Anticommutation bounds for the XYZ model on an 11-site fragment of the triangular lattice

With Pauli matrices X, Y, Z on 11 sites, H is the sum of
XᵢXⱼ + 3YᵢYⱼ − 4ZᵢZⱼ on i–j = 1–3, 1–4, 2–3, 2–5, 3–4, 3–5, 5–6, 6–7, 7–8, 7–9, 8–9, 9–10, 9–11, 10–11
Bound its lowest eigenvalue E₀.

Bounds, including those on the stars' eigenvalues, are rounded outwards (lower ones down, upper ones up). Percentages come from the printed bounds.

The 42 terms alone give E₀ ≥ −14×1 − 14×3 − 14×4 = −112. If strings P anticommute in pairs, (Σ cP)² = Σ c². Split H into such groups, and add up their minima:
  X₁X₃ + 3Y₁Y₄ − 4Z₃Z₄ ≥ −√26
  3Y₁Y₃ − 4Z₁Z₄ + X₃X₄ ≥ −√26
  −4Z₁Z₃ + X₁X₄ + 3Y₃Y₄ ≥ −√26
  X₂X₃ ≥ −1
  3Y₂Y₃ + X₂X₅ − 4Z₃Z₅ ≥ −√26
  −4Z₂Z₃ + 3Y₂Y₅ + X₃X₅ ≥ −√26
  −4Z₂Z₅ + 3Y₃Y₅ + X₅X₆ ≥ −√26
  3Y₅Y₆ − 4Z₆Z₇ ≥ −5
  −4Z₅Z₆ + 3Y₆Y₇ ≥ −5
  X₆X₇ ≥ −1
  X₇X₈ − 4Z₇Z₉ + 3Y₈Y₉ ≥ −√26
  3Y₇Y₈ + X₇X₉ − 4Z₈Z₉ ≥ −√26
  −4Z₇Z₈ + 3Y₇Y₉ + X₈X₉ ≥ −√26
  X₉X₁₀ + 3Y₉Y₁₁ − 4Z₁₀Z₁₁ ≥ −√26
  3Y₉Y₁₀ − 4Z₉Z₁₁ + X₁₀X₁₁ ≥ −√26
  −4Z₉Z₁₀ + X₉X₁₁ + 3Y₁₀Y₁₁ ≥ −√26
So E₀ ≥ −12×√26 − 2×1 − 2×5 ≥ −73.189.

Halving some terms between two groups does better:
  X₁X₃ + 3Y₁Y₄ − 4Z₃Z₄ ≥ −√26
  3Y₁Y₃ − 4Z₁Z₄ + X₃X₄ ≥ −√26
  −2Z₁Z₃ + X₁X₄ + 1.5Y₃Y₄ ≥ −√7.25
  −2Z₁Z₃ + X₂X₃ + 1.5Y₃Y₄ ≥ −√7.25
  3Y₂Y₃ − 4Z₂Z₅ + X₃X₅ ≥ −√26
  −4Z₂Z₃ + X₂X₅ + 3Y₃Y₅ ≥ −√26
  3Y₂Y₅ − 4Z₃Z₅ + X₅X₆ ≥ −√26
  3Y₅Y₆ − 4Z₆Z₇ ≥ −5
  −4Z₅Z₆ + 3Y₆Y₇ ≥ −5
  X₆X₇ + 3Y₇Y₈ − 4Z₇Z₉ ≥ −√26
  X₇X₈ + 3Y₇Y₉ − 4Z₈Z₉ ≥ −√26
  −4Z₇Z₈ + X₇X₉ + 3Y₈Y₉ ≥ −√26
  X₈X₉ − 2Z₉Z₁₀ + 1.5Y₉Y₁₁ ≥ −√7.25
  X₉X₁₀ − 4Z₉Z₁₁ + 3Y₁₀Y₁₁ ≥ −√26
  3Y₉Y₁₀ + X₉X₁₁ − 4Z₁₀Z₁₁ ≥ −√26
  −2Z₉Z₁₀ + 1.5Y₉Y₁₁ + X₁₀X₁₁ ≥ −√7.25
So E₀ ≥ −10×√26 − 4×√7.25 − 2×5 ≥ −71.761.

Or split H into stars, each with half of each of one site's bonds. Their lowest eigenvalues are at least −4.553 for {1,2,4,6,8,10,11}, −8.451 for {3,9} and −6.646 for {5,7}, so E₀ ≥ −62.065.

From above, take a stabilizer state with Z₁Z₃ = Z₁Z₄ = Z₂Z₃ = Z₂Z₅ = Z₅Z₆ = Z₆Z₇ = Z₇Z₈ = Z₇Z₉ = Z₉Z₁₀ = Z₉Z₁₁ = +1. Then Z₃Z₄ = Z₁Z₃·Z₁Z₄ = +1, Z₃Z₅ = Z₂Z₃·Z₂Z₅ = +1, Z₈Z₉ = Z₇Z₈·Z₇Z₉ = +1 and Z₁₀Z₁₁ = Z₉Z₁₀·Z₉Z₁₁ = +1. The other 28 terms average 0, as each anticommutes with one of these (X₁X₃ with Z₁Z₄, Y₁Y₃ with Z₁Z₄, X₁X₄ with Z₁Z₃, Y₁Y₄ with Z₁Z₃, X₂X₃ with Z₁Z₃, Y₂Y₃ with Z₁Z₃, X₂X₅ with Z₂Z₃, Y₂Y₅ with Z₂Z₃, …). So E₀ ≤ −14×4 = −56.

A Lanczos vector on 2048 states certifies E₀ ≤ −57.77063. Relative to that upper bound, the groups are 24% off, the stars 7.4% and the stabilizer state 3.1%. A moment bound minimizes ⟨H⟩ requiring only ⟨O†O⟩ ≥ 0, for O in the span of 1 and:
  the 33 single Paulis (63 moments after symmetry): E₀ ≥ −88.001, 52% off
  the 42 terms, knowing only which anticommute (Lovász): E₀ ≥ −71.651, 24% off
  the terms, with their true products (261 moments): E₀ ≥ −58.433, 1.1% off
  + all strings on a site or bond (540 moments, 0.2 s): E₀ ≥ −58.163, 0.68% off
  + products of touching terms (1536 moments, 3 s): E₀ ≥ −57.7760, 0.0093% off

Uncertified means of each type of term:
term | Lovász | last relaxation | a ground state
XX | −0.230 | 0.129 | 0.128
YY | −0.587 | −0.123 | −0.122
ZZ | 0.782 | 0.972 | 0.972